BeB⁷⁺ at a bond length of 0.25: a two-sided bound from Temple's inequality, with a James–Coolidge function

Electrons 1 and 2 move around two fixed nuclei on the z axis: A, of charge 5, at z = −0.125, and B, of charge 4, at z = 0.125. The boron nucleus is A, not B. Electron 1's distances from them are a₁ and b₁, electron 2's are a₂ and b₂, u is the distance between the electrons, and ∇ acts on the coordinates of both. E is the ground-state energy. In atomic units, without the constant Coulomb energy between A and B,
  H = −∇²/2 + V, with V = −5/a₁ − 5/a₂ − 4/b₁ − 4/b₂ + 1/u.
The task is to bound E from both sides, without a basis set. Proved bounds are rounded outwards at each step, starting from unrounded values, and the window comes from the printed bounds.

Use the prolate spheroidal coordinates λ₁ = (a₁ + b₁)/0.25 and μ₁ = (a₁ − b₁)/0.25, let p₁ = λ₁² − μ₁², and likewise for electron 2, so that V = 1/u − 72λ₁/p₁ − 72λ₂/p₂ + 8μ₁/p₁ + 8μ₂/p₂. The ground state is unique and positive, so it is a function of λ₁, μ₁, λ₂, μ₂ and u that is symmetric in 1 and 2. With Δ = ∇²,
  |∇λ₁|² = 64(λ₁² − 1)/p₁, |∇μ₁|² = 64(1 − μ₁²)/p₁, |∇u|² = 2, Δλ₁ = 128λ₁/p₁, Δμ₁ = −128μ₁/p₁, Δu = 4/u,
  ∇λ₁·∇u = (λ₁(p₁ − λ₂² − μ₂² + 64u²) + 2λ₂μ₁μ₂)/(2up₁),
  ∇μ₁·∇u = −(μ₁(−p₁ − λ₂² − μ₂² + 64u²) + 2λ₁λ₂μ₂)/(2up₁),
and likewise with 1 and 2 exchanged. The other products of gradients are 0.

Let E₁ be the next level among states of this form. On these states (H − E)(H − E₁) ≥ 0, as no level lies between. For a trial state with mean ⟨H⟩ < E₁ and variance σ² = ⟨H²⟩ − ⟨H⟩², that gives
  ⟨H⟩ − σ²/(E₁ − ⟨H⟩) ≤ E ≤ ⟨H⟩ (Temple's inequality).
E₁ may be replaced by a proved lower bound that is still above ⟨H⟩, but not by a variational estimate, which is too high. So first bound E₁ from below.

Leaving out the repulsion can only lower each level, and leaves sums of two orbital energies. The two orbitals have opposite angular momenta about the axis, and a larger angular momentum costs more. The lowest such state of this form is 1σ², and every other is at least as high as 1σ2σ or 1π².

To bound the orbital energies from below, let T = (k² − ∇²)/2 for one electron, and let −U be its attraction to the nuclei. By the Birman–Schwinger principle, it has as many levels below −k²/2 as kT⁻¹U has eigenvalues above k. For one nucleus of charge Z, that operator's eigenvalues are Z/n, and its eigenfunctions are the Sturmians of shell n, which are hydrogen-like orbitals that all have the exponent k. Keep the shells n ≤ N on each nucleus, and raise its other eigenvalues to Z/(N + 1). The result is the constant 9/(N + 1) plus an operator of finite rank, whose eigenvalues come from the Sturmians' overlaps, such as (1 + kR) exp(−kR) for two 1s Sturmians a distance R apart. Solving for k, separately for each parity in x and y, gives these lower bounds:
  orbital | N = 1 | N = 2 | N = 3
  1σ | −29.90 | −28.83 | −28.59
  2σ | −14.35 | −12.27 | −11.92
  1π | −10.13 | −9.59 | −9.53
Those for N = 3 were verified in interval arithmetic. They give −40.51 for 1σ2σ and −19.06 for 1π², which proves E₁ ≥ −40.51.

Now take ψ = P exp(−S), with P a polynomial and S = α(λ₁ + λ₂) + β(μ₁ + μ₂). Then
  Hψ = (WP + ∇S·∇P − ΔP/2) exp(−S), with W = V + ΔS/2 − |∇S|²/2.
If every term of P has a factor 1 + u/2 or u², the pole 1/u cancels. The variance is the mean square of Hψ/ψ − ⟨H⟩, the deviation of the local energy. The tables of regions show where that is large, but do not steer the search. Each round screens the unused terms in a fixed list of 46, with rough integrals and exponents. It shortlists the three that look best and, at random, up to three that look poorer, optimizes these more accurately, and keeps whichever gives the least σ². From round 4 on, it also keeps the runner-up, not counting near-ties, if that cuts σ² by a further 12% or so. For each state that is kept, P is optimized again after S is rounded. These rounds are only computed, and the last state is then treated rigorously.

Start with S = 0.9(λ₁ + λ₂) + 0.2(μ₁ + μ₂) and P = 1 + u/2.
Then ⟨H⟩ ≈ −52.72 and σ² ≈ 54. Temple's correction is about 54/12 ≈ 4.5.

Round 1. Of five regions, which may overlap, these have the largest shares of the variance:
  region | probability | share of σ² | mean deviation there
  u < 0.2 | 17% | 31% | 1
  an electron within 0.05 of a nucleus | 5% | 51% | −15
  μ₁μ₂ < −0.4 | 10% | 23% | −6
With the parameters that minimize σ² for each shortlisted term:
  term | its coefficient | ⟨H⟩ | σ²
  (1 + u/2)(λ₁μ₂² + λ₂μ₁²) | 0.055 | −52.98 | 12.0
  (1 + u/2)(λ₁² + λ₂²) | 0.013 | −52.71 | 53.0
  (1 + u/2)(λ₁μ₁² + λ₂μ₂²) | 0.13 | −52.91 | 11.6
  (1 + u/2)(μ₁² + μ₂²) | 0.16 | −53.02 | 2.19
  (1 + u/2)(λ₁²λ₂ + λ₁λ₂²) | no gain (meaning under about 1%)
Keep (1 + u/2)(μ₁² + μ₂²). Rounded, S = 0.87(λ₁ + λ₂) + 0.13(μ₁ + μ₂) and P = (1 + u/2)(1 + 0.16(μ₁² + μ₂²)).
Then ⟨H⟩ ≈ −53.01 and σ² ≈ 2.2. Temple's correction is about 2.2/13 ≈ 0.17.

Round 2. Of five regions, which may overlap, these have the largest shares of the variance:
  region | probability | share of σ² | mean deviation there
  u < 0.2 | 16% | 38% | −1.5
  an electron within 0.05 of a nucleus | 5% | 15% | 0.8
  μ₁μ₂ > 0.4 | 10% | 19% | −0.9
With the parameters that minimize σ² for each shortlisted term:
  term | its coefficient | ⟨H⟩ | σ²
  (1 + u/2)(μ₁ + μ₂) | −0.021 | −53.016 | 2.17
  u² | −0.38 | −53.043 | 0.900
  u²(λ₁ + λ₂) | −0.044 | −53.039 | 1.39
  u²(λ₁²μ₂ + λ₂²μ₁) | no gain
  u³ | −0.34 | −53.037 | 1.51
Keep u². Rounded, S = 0.857(λ₁ + λ₂) + 0.134(μ₁ + μ₂) and P = (1 + u/2)(1 + 0.16(μ₁² + μ₂²)) − 0.4u².
Then ⟨H⟩ ≈ −53.044 and σ² ≈ 0.92. Temple's correction is about 0.92/13 ≈ 0.071.

Round 3. Of five regions, which may overlap, these have the largest shares of the variance:
  region | probability | share of σ² | mean deviation there
  u < 0.2 | 17% | 30% | −0.4
  an electron within 0.05 of a nucleus | 5% | 31% | 0.6
  μ₁μ₂ > 0.4 | 11% | 23% | 0.1
With the parameters that minimize σ² for each shortlisted term:
  term | its coefficient | ⟨H⟩ | σ²
  u²(λ₁ + λ₂) | 0.012 | −53.043 | 0.882
  (1 + u/2)(μ₁³ + μ₂³) | 0.0070 | −53.043 | 0.818
  (1 + u/2)(λ₁μ₁ + λ₂μ₂) | no gain
  u³ | 0.19 | −53.043 | 0.836
  (1 + u/2)(λ₁μ₁μ₂ + λ₂μ₁μ₂) | −0.0026 | −53.044 | 0.879
  μ₁μ₂u² | −0.091 | −53.044 | 0.840
Keep (1 + u/2)(μ₁³ + μ₂³). Rounded, S = 0.856(λ₁ + λ₂) + 0.142(μ₁ + μ₂) and P = (1 + u/2)(1 + 0.16(μ₁² + μ₂²) + 0.007(μ₁³ + μ₂³)) − 0.4u².
Then ⟨H⟩ ≈ −53.043 and σ² ≈ 0.83. Temple's correction is about 0.83/13 ≈ 0.064.

Round 4. Of five regions, which may overlap, these have the largest shares of the variance:
  region | probability | share of σ² | mean deviation there
  u < 0.2 | 16% | 31% | −0.4
  an electron within 0.05 of a nucleus | 5% | 29% | 0.5
  μ₁μ₂ > 0.4 | 11% | 27% | 0.1
With the parameters that minimize σ² for each shortlisted term:
  term | its coefficient | ⟨H⟩ | σ²
  u³(λ₁μ₂ + λ₂μ₁) | no gain
  u³ | 0.18 | −53.043 | 0.757
Two more, within 2% of the best, are left out of the table.
Keep u³. Rounded, S = 0.855(λ₁ + λ₂) + 0.142(μ₁ + μ₂) and P = (1 + u/2)(1 + 0.16(μ₁² + μ₂²) + 0.007(μ₁³ + μ₂³)) − 0.5u² + 0.2u³.
Then ⟨H⟩ ≈ −53.042 and σ² ≈ 0.78. Temple's correction is about 0.78/13 ≈ 0.060.

Round 5. Of five regions, which may overlap, these have the largest shares of the variance:
  region | probability | share of σ² | mean deviation there
  u < 0.2 | 16% | 29% | −0.3
  an electron within 0.05 of a nucleus | 5% | 29% | 0.4
  μ₁μ₂ > 0.4 | 11% | 25% | 0.1
With the parameters that minimize σ² for each shortlisted term:
  term | its coefficient | ⟨H⟩ | σ²
  (1 + u/2)(λ₁²λ₂ + λ₁λ₂²) | −0.00031 | −53.045 | 0.722
  (1 + u/2)(λ₁² + λ₂²) | −0.0028 | −53.046 | 0.688
Two more, within 2% of the best, are left out of the table.
Keep (1 + u/2)(λ₁² + λ₂²). Rounded, S = 0.85(λ₁ + λ₂) + 0.14(μ₁ + μ₂) and P = (1 + u/2)(1 + 0.156(μ₁² + μ₂²) + 0.006(μ₁³ + μ₂³) − 0.002(λ₁² + λ₂²)) − 0.5u² + 0.2u³.
Then ⟨H⟩ ≈ −53.046 and σ² ≈ 0.70. Temple's correction is about 0.70/13 ≈ 0.054.

Round 6. With the parameters that minimize σ² for each shortlisted term:
  term | its coefficient | ⟨H⟩ | σ²
  (1 + u/2)(λ₁²μ₁ + λ₂²μ₂) | no gain
  u²(λ₁μ₂² + λ₂μ₁²) | −0.017 | −53.046 | 0.543
  u²(μ₁² + μ₂²) | −0.080 | −53.046 | 0.542
  (1 + u/2)(λ₁ + λ₂) | 0.082 | −53.047 | 0.494
  u²(μ₁²μ₂ + μ₁μ₂²) | no gain
  u³(μ₁²μ₂ + μ₁μ₂²) | no gain
Keep (1 + u/2)(λ₁ + λ₂). Rounded, S = 0.9(λ₁ + λ₂) + 0.14(μ₁ + μ₂) and P = (1 + u/2)(1 + 0.196(μ₁² + μ₂²) + 0.007(μ₁³ + μ₂³) − 0.0073(λ₁² + λ₂²) + 0.084(λ₁ + λ₂)) − 0.7u² + 0.4u³.
Then ⟨H⟩ ≈ −53.047 and σ² ≈ 0.51. Temple's correction is about 0.51/13 ≈ 0.039.

Round 7. Of five regions, which may overlap, these have the largest shares of the variance:
  region | probability | share of σ² | mean deviation there
  u < 0.2 | 17% | 33% | −0.1
  an electron within 0.05 of a nucleus | 5% | 28% | 0.1
  μ₁μ₂ > 0.4 | 11% | 29% | within ±0.05
With the parameters that minimize σ² for each shortlisted term:
  term | its coefficient | ⟨H⟩ | σ²
  (1 + u/2)(λ₁³ + λ₂³) | 0.0014 | −53.048 | 0.438
  u²(λ₁λ₂μ₁ + λ₁λ₂μ₂) | no gain
  (1 + u/2)(μ₁²μ₂ + μ₁μ₂²) | no gain
  (1 + u/2)(λ₁²λ₂ + λ₁λ₂²) | −0.00053 | −53.047 | 0.458
One more, within 2% of the best, is left out of the table.
Keep (1 + u/2)(λ₁³ + λ₂³). Rounded, S = 0.89(λ₁ + λ₂) + 0.14(μ₁ + μ₂) and P = (1 + u/2)(1 + 0.19(μ₁² + μ₂²) + 0.007(μ₁³ + μ₂³) − 0.017(λ₁² + λ₂²) + 0.088(λ₁ + λ₂) + 0.0014(λ₁³ + λ₂³)) − 0.64u² + 0.3u³.
Then ⟨H⟩ ≈ −53.047 and σ² ≈ 0.45. Temple's correction is about 0.45/13 ≈ 0.035.

Round 8. With the parameters that minimize σ² for each shortlisted term:
  term | its coefficient | ⟨H⟩ | σ²
  μ₁μ₂u² | −0.13 | −53.048 | 0.388
  u²(λ₁² + λ₂²) | −0.010 | −53.048 | 0.398
  u³(λ₁μ₁ + λ₂μ₂) | no gain
  u³(λ₁ + λ₂) | −0.047 | −53.048 | 0.403
  u²(λ₁λ₂μ₁ + λ₁λ₂μ₂) | no gain
Keep μ₁μ₂u². Rounded, S = 0.9(λ₁ + λ₂) + 0.14(μ₁ + μ₂) and P = (1 + u/2)(1 + 0.2(μ₁² + μ₂²) + 0.007(μ₁³ + μ₂³) − 0.017(λ₁² + λ₂²) + 0.105(λ₁ + λ₂) + 0.0015(λ₁³ + λ₂³)) − 0.7u² + 0.2u³ − 0.12μ₁μ₂u².
Then ⟨H⟩ ≈ −53.048 and σ² ≈ 0.40. Temple's correction is about 0.40/13 ≈ 0.031.

Round 9. Of five regions, which may overlap, these have the largest shares of the variance:
  region | probability | share of σ² | mean deviation there
  u < 0.2 | 17% | 37% | 0.1
  an electron within 0.05 of a nucleus | 5% | 31% | 0.1
  μ₁μ₂ > 0.4 | 11% | 34% | within ±0.05
With the parameters that minimize σ² for each shortlisted term:
  term | its coefficient | ⟨H⟩ | σ²
  μ₁μ₂(1 + u/2) | −0.0056 | −53.048 | 0.383
  u³(μ₁ + μ₂) | no gain
  (1 + u/2)(λ₁μ₂² + λ₂μ₁²) | 0.0073 | −53.048 | 0.360
  u²(λ₁²μ₂ + λ₂²μ₁) | no gain
Two more, within 2% of the best, are left out of the table.
Keep (1 + u/2)(λ₁μ₂² + λ₂μ₁²). Rounded, S = 0.93(λ₁ + λ₂) + 0.14(μ₁ + μ₂) and P = (1 + u/2)(1 + 0.21(μ₁² + μ₂²) + 0.008(μ₁³ + μ₂³) − 0.018(λ₁² + λ₂²) + 0.162(λ₁ + λ₂) + 0.0017(λ₁³ + λ₂³) + 0.008(λ₁μ₂² + λ₂μ₁²)) − 0.8u² + 0.3u³ − 0.15μ₁μ₂u².
Then ⟨H⟩ ≈ −53.048 and σ² ≈ 0.37. Temple's correction is about 0.37/13 ≈ 0.028.

Round 10. With the parameters that minimize σ² for each shortlisted term:
  term | its coefficient | ⟨H⟩ | σ²
  λ₁λ₂(1 + u/2) | no gain
  u²(μ₁² + μ₂²) | −0.082 | −53.048 | 0.331
  u³(λ₁μ₂ + λ₂μ₁) | no gain
  u²(λ₁μ₂ + λ₂μ₁) | no gain
Two more, within 2% of the best, are left out of the table.
Keep u²(μ₁² + μ₂²). Rounded, S = 0.92(λ₁ + λ₂) + 0.14(μ₁ + μ₂) and P = (1 + u/2)(1 + 0.2(μ₁² + μ₂²) + 0.008(μ₁³ + μ₂³) − 0.0175(λ₁² + λ₂²) + 0.14(λ₁ + λ₂) + 0.0016(λ₁³ + λ₂³) + 0.01(λ₁μ₂² + λ₂μ₁²)) − 0.7u² + 0.2u³ − 0.2μ₁μ₂u² − 0.08u²(μ₁² + μ₂²).
Then ⟨H⟩ ≈ −53.048 and σ² ≈ 0.34. Temple's correction is about 0.34/13 ≈ 0.026.

Round 11. Of five regions, which may overlap, these have the largest shares of the variance:
  region | probability | share of σ² | mean deviation there
  u < 0.2 | 17% | 36% | within ±0.05
  an electron within 0.05 of a nucleus | 5% | 35% | 0.1
  μ₁μ₂ > 0.4 | 11% | 31% | −0.1
With the parameters that minimize σ² for each shortlisted term:
  term | its coefficient | ⟨H⟩ | σ²
  u⁴ | −0.40 | −53.049 | 0.313
  u²(λ₁μ₁μ₂ + λ₂μ₁μ₂) | 0.048 | −53.048 | 0.304
  (1 + u/2)(λ₁²μ₂ + λ₂²μ₁) | no gain
  μ₁μ₂u³ | 0.32 | −53.049 | 0.311
  u³(μ₁ + μ₂) | no gain
  u²(λ₁λ₂μ₁ + λ₁λ₂μ₂) | no gain
Keep u²(λ₁μ₁μ₂ + λ₂μ₁μ₂). Rounded, S = 0.92(λ₁ + λ₂) + 0.14(μ₁ + μ₂) and P = (1 + u/2)(1 + 0.195(μ₁² + μ₂²) + 0.008(μ₁³ + μ₂³) − 0.017(λ₁² + λ₂²) + 0.14(λ₁ + λ₂) + 0.0014(λ₁³ + λ₂³) + 0.012(λ₁μ₂² + λ₂μ₁²)) − 0.75u² + 0.3u³ − 0.4μ₁μ₂u² − 0.09u²(μ₁² + μ₂²) + 0.05u²(λ₁μ₁μ₂ + λ₂μ₁μ₂).
Then ⟨H⟩ ≈ −53.048 and σ² ≈ 0.31. Temple's correction is about 0.31/13 ≈ 0.024.
One more round still finds a gain, but only 11 rounds were planned, so stop here.

For the last state kept, Neumann's expansion of 1/u reduces the integrals to one dimension, where they were enclosed in interval arithmetic. One term of (Hψ)² has a factor 1/u², which that expansion can't treat. It is the square of a vector's component along the line between the electrons, and where they are close it was bounded by the whole vector's square, which adds a little to the variance. The result is ⟨H⟩ ≈ −53.04832 and σ² ≤ 0.314. Temple's correction is at most 0.314/12.5 ≤ 0.0252, which proves −53.0736 ≤ E ≤ −53.0483, a window of 0.025.